Sturmian bounds for Li₅H¹⁵⁺ as a pentagonal pyramid

Nuclei 1–5 (charge 3) are at height z = 0, 0.68 from the z axis, at azimuths 0°, 72°, …, 288°; nucleus 6 (charge 1) is at (0,0,0.8). They are held fixed. An electron in ℝ³, at distances r₁, …, r₆ from them, has H = −½Δ − 3/r₁ − … − 3/r₅ − 1/r₆ in atomic units. We enclose its ground energy E.

Bounds are rounded outwards (lower ones down, upper ones up), and the ratios Mv/v up for E's lower bound and down for its upper one. Gaps and percentages of −E come from the printed bounds.

The point group C₅v makes the sites within {1–5} equivalent. The table gives the distances Rᵢⱼ, the potential of the other charges Zⱼ, and ⟨H⟩ (rounded up) in each nucleus's own 1s orbital. Distances, overlaps and matrices are shown rounded, but used unrounded.
site | to 1 | to 2 | to 3 | to 4 | to 5 | to 6 | Σ Zⱼ/Rᵢⱼ | 1s energy
1 | 0 | 0.799 | 1.29 | 1.29 | 0.799 | 1.05 | 13.1 | −17.3
6 | 1.05 | 1.05 | 1.05 | 1.05 | 1.05 | 0 | 14.3 | −11.1
Site 1 gives E ≤ −17.3, and merging all 16 units of charge gives E ≥ −128.

In the inner product of −½Δ + k²/2, k/rᵢ = Σₙ Pᵢₙ/n, where Pᵢₙ projects on the n² Sturmians of shell n about site i (hydrogen orbitals, all with exponent k). So H ≥ −k²/2 exactly when K = Σ ZᵢPᵢₙ/n is at most k (Birman–Schwinger). Past shell N, replacing 1/n by 1/(N+1) raises K and gives a lower bound on E, while replacing it by 0 gives an upper bound. As Σₙ Pᵢₙ = 1, either leaves a finite matrix.

For N = 1, K ≤ 8 + ½Σ ZᵢPᵢ₁, and that sum's nonzero eigenvalues are those of Mᵢⱼ = S(Rᵢⱼ)Zⱼ, with the overlap S(R) = (1+kR)e^(−kR). For a positive v, the top one lies between the least and greatest (Mv)ᵢ/vᵢ (Collatz–Wielandt). At k = 9.6, S(0.799) = 0.0040 and the rest are under 0.0005. With v = 1 the greatest ratio is 3.025. So K ≤ 8 + 3.025/2 ≤ 9.6, and E ≥ −46.08.
For the upper bound, K ≥ Σ ZᵢPᵢ₁. At k = 4.1, S(0.799) = 0.161, S(1.05) = 0.072 and S(1.29) = 0.031. With v = 1 on {1–5} alone the least ratio is 4.156. So K reaches 4.156 ≥ 4.1, and E ≤ −8.405.

More shells, with k tuned, give these bounds in interval arithmetic. Only functions invariant under C₅v are needed, as the ground state is positive.
N | functions | tail 16/(N+1) | lower | upper | gap/(−E) | time
1 | 2 | 8 | −45.3 | −8.5 | 183% | 40 ms
2 | 7 | 16/3 | −27.6 | −12.3 | 76% | 40 ms
3 | 16 | 4 | −22.1 | −16.3 | 29% | 30 ms
4 | 30 | 16/5 | −20.8 | −18.8 | 9.9% | 40 ms
6 | 78 | 16/7 | −20.32 | −19.93 | 1.9% | 50 ms
8 | 162 | 16/9 | −20.23 | −20.05 | 0.89% | 0.1 s
12 | 473 | 16/13 | −20.181 | −20.128 | 0.26% | 0.5 s
16 | 1040 | 16/17 | −20.170 | −20.147 | 0.11% | 2.2 s
20 | 1940 | 16/21 | −20.166 | −20.153 | 0.065% | 8.7 s
From N = 12 to 20 the gap falls like N^−2.8. The upper bound passes site 1's −17.3 by N = 4. An uncertified Ritz calculation in 339 Gaussians gives −20.161.

A cut only misprices the weight beyond it. Here, uncertified, are the N = 20 trial state's weights ⟨Pᵢₙ⟩ in percent, the Gaussians' ⟨1/rᵢ⟩ = −∂E/∂Zᵢ, and the same derivative of the N = 2 lower bound.
site | n=1 | 2 | 3 | 4 | 5 | 6 | n>6 | ⟨1/rᵢ⟩ | at N=2
1 | 13.4 | 19.1 | 25.4 | 22.5 | 11.1 | 3.8 | 4.7 | 1.54 | 3.26
6 | 1.4 | 9.9 | 30.1 | 37.6 | 13.7 | 1.6 | 5.7 | 1.12 | 2.30
So ⟨−½Δ⟩ ≈ −20.16 + 15×1.54 + 1.12 ≈ 4.1. Cutting only some sites from 12 shells to 2 drops the lower bound from −20.19 to −26.44 for {1–5} (31% of −E) and −20.45 for {6} (1.3%).

Taking one nucleus away, with the others fixed, releases its repulsion less the rise in E:
removed | N | new E | repulsion lost | net energy released
1 | 10 | [−16.796, −16.715] | [39.290, 39.291] | [35.839, 35.934]
6 | 16 | [−19.072, −19.049] | [14.286, 14.287] | [13.169, 13.206]
Losing nucleus 1 provably releases most among these.